Width of the first band of the optical superlattice cos 4x + 1.5 cos 6x + 1.5 cos 8x

An atom on the infinite line has H = −d²/dx² + V with V = cos 4x + 1.5 cos 6x + 1.5 cos 8x, of period π, in recoil units. Bound the width of band 1, counting the lowest as 1.

Bounds are rounded outwards (lower ones down, upper ones up). Percentages, and bounds on the width for this V, come from the printed numbers.

V is even, so by Floquet theory gap n lies between the levels aₙ and bₙ that grow out of cos nx and sin nx. Band 1 runs from a₀ to min(a₁, b₁), and bounding all three as below shows that these are a₀ and a₁. Subdividing the period proves V ≥ v = −2.95, against −4 from the amplitudes alone.

a₀ is the lowest level among 1, cos 2x, cos 4x, …, where
V × 1 = cos 4x + 1.5 cos 6x + 1.5 cos 8x
V cos 2x = 0.5 cos 2x + 0.75 cos 4x + 1.25 cos 6x + 0.75 cos 8x + 0.75 cos 10x
V cos 4x = 0.5 + 0.75 cos 2x + 0.75 cos 4x + 0.5 cos 8x + 0.75 cos 10x + 0.75 cos 12x
Twice the mean of f(H − E)g, for f and g up to cos 4x, is the matrix

  [−2E, 0, 1]
  [0, 4.5 − E, 0.75]
  [1, 0.75, 16.75 − E]

At E = −0.03 its pivots in Gaussian elimination (exact in sign) are 0.0600, 4.53 and −0.0108. As one is negative, min–max gives a₀ < −0.03. On the omitted waves H − E ≥ q² + v − E, where q ≥ 6 is the wave number. So the Schur complement is at least the matrix minus Σ uuᵀ/(q² + v − E), with u each wave's column of couplings. For the lower bound take E = −0.09:

omitted | u | denominator
cos 6x | (1.5, 1.25, 0) | 36 − 2.95 + 0.09 = 33.14
cos 8x | (1.5, 0.75, 0.5) | 64 − 2.95 + 0.09 = 61.14
cos 10x | (0, 0.75, 0.75) | 100 − 2.95 + 0.09 = 97.14
cos 12x | (0, 0, 0.75) | 144 − 2.95 + 0.09 = 141.14

The entries that change are
(1, 1): 0.18 − 2.25/33.14 − 2.25/61.14 ≈ 0.07531
(1, 2): 0 − 1.875/33.14 − 1.125/61.14 ≈ −0.07498
(1, 3): 1 − 0.75/61.14 ≈ 0.98773
(2, 2): 4.59 − 1.5625/33.14 − 0.5625/61.14 − 0.5625/97.14 ≈ 4.52786
(2, 3): 0.75 − 0.375/61.14 − 0.5625/97.14 ≈ 0.73808
(3, 3): 16.84 − 0.25/61.14 − 0.5625/97.14 − 0.5625/141.14 ≈ 16.82614

The pivots become 0.0753, 4.45 and 3.21. As none is negative, a₀ ≥ −0.09.

a₁ is the lowest level among cos x, cos 3x, cos 5x, …, where
V cos x = 0.5 cos 3x + 1.25 cos 5x + 1.5 cos 7x + 0.75 cos 9x
V cos 3x = 0.5 cos x + 0.75 cos 3x + 0.75 cos 5x + 0.5 cos 7x + 0.75 cos 9x + 0.75 cos 11x
V cos 5x = 1.25 cos x + 0.75 cos 3x + 0.5 cos 9x + 0.75 cos 11x + 0.75 cos 13x
Up to cos 5x the matrix is

  [1 − E, 0.5, 1.25]
  [0.5, 9.75 − E, 0.75]
  [1.25, 0.75, 25 − E]

At E = 0.92 its pivots are 0.0800, 5.71 and −4.19. As one is negative, a₁ < 0.92. For the lower bound take E = 0.85:

omitted | u | denominator
cos 7x | (1.5, 0.5, 0) | 49 − 2.95 − 0.85 = 45.2
cos 9x | (0.75, 0.75, 0.5) | 81 − 2.95 − 0.85 = 77.2
cos 11x | (0, 0.75, 0.75) | 121 − 2.95 − 0.85 = 117.2
cos 13x | (0, 0, 0.75) | 169 − 2.95 − 0.85 = 165.2

The entries that change are
(1, 1): 0.15 − 2.25/45.2 − 0.5625/77.2 ≈ 0.09293
(1, 2): 0.5 − 0.75/45.2 − 0.5625/77.2 ≈ 0.47612
(1, 3): 1.25 − 0.375/77.2 ≈ 1.24514
(2, 2): 8.9 − 0.25/45.2 − 0.5625/77.2 − 0.5625/117.2 ≈ 8.88238
(2, 3): 0.75 − 0.375/77.2 − 0.5625/117.2 ≈ 0.74034
(3, 3): 24.15 − 0.25/77.2 − 0.5625/117.2 − 0.5625/165.2 ≈ 24.13856

The pivots become 0.0929, 6.44 and 2.52. As none is negative, a₁ ≥ 0.85.

So 0.88 ≤ a₁ − a₀ ≤ 1.01. With other numbers of waves in each sector:

waves | a₀ | a₁ | uncertainty/width | time
1 | [−0.091, 0.001] | [0.82, 1.01] | 30% | 2 ms
2 | [−0.093, 0.001] | [0.84, 0.98] | 25% | 2 ms
3 | [−0.083, −0.030] | [0.857, 0.912] | 11% | 2 ms
4 | [−0.081, −0.061] | [0.8599, 0.8661] | 2.8% | 2 ms
5 | [−0.079236, −0.079189] | [0.860132, 0.860231] | 0.016% | 2 ms
6 | [−0.079236, −0.079201] | [0.860133, 0.860164] | 0.0070% | 2 ms
7 | [−0.0792349, −0.0792280] | [0.8601344, 0.8601384] | 0.0012% | 2 ms
8 | [−0.07923477, −0.07923421] | [0.86013448, 0.86013460] | 7.2×10⁻⁵% | 3 ms

The width therefore lies in [0.93936869, 0.93936937], about 94% of the free value 1 − 0. Against a₁ ≈ 0.86013, the upper bound from three waves, 0.91103, is 0.05090 too high and the lower one, 0.85701, is 0.00312 too low. Using the smallest denominator throughout would leave it 0.00753 too low. Aronszajn's projection of V − v on the same waves leaves it 0.00186 too low.

A band's Wannier function is centred on x = 0 if its two edges have the same parity, and on π/2 otherwise (Kohn, Zak). Certified with up to 24 waves, and rounded outwards:

band | bottom | top | centre
1 | a₀ ≥ −0.080 | a₁ ≤ 0.861 | 0
2 | b₁ ≥ 0.953 | b₂ ≤ 3.434 | 0
3 | a₂ ≥ 4.393 | b₃ ≤ 8.234 | π/2

Changing one amplitude:

amplitude of cos 8x | width of band 1
−1.5 | [0.976, 0.977]
0 | [0.958, 0.959]
0.75 | [0.949, 0.950]
1.5 | [0.939, 0.940]
3 | [0.917, 0.918]
4.5 | [0.893, 0.894]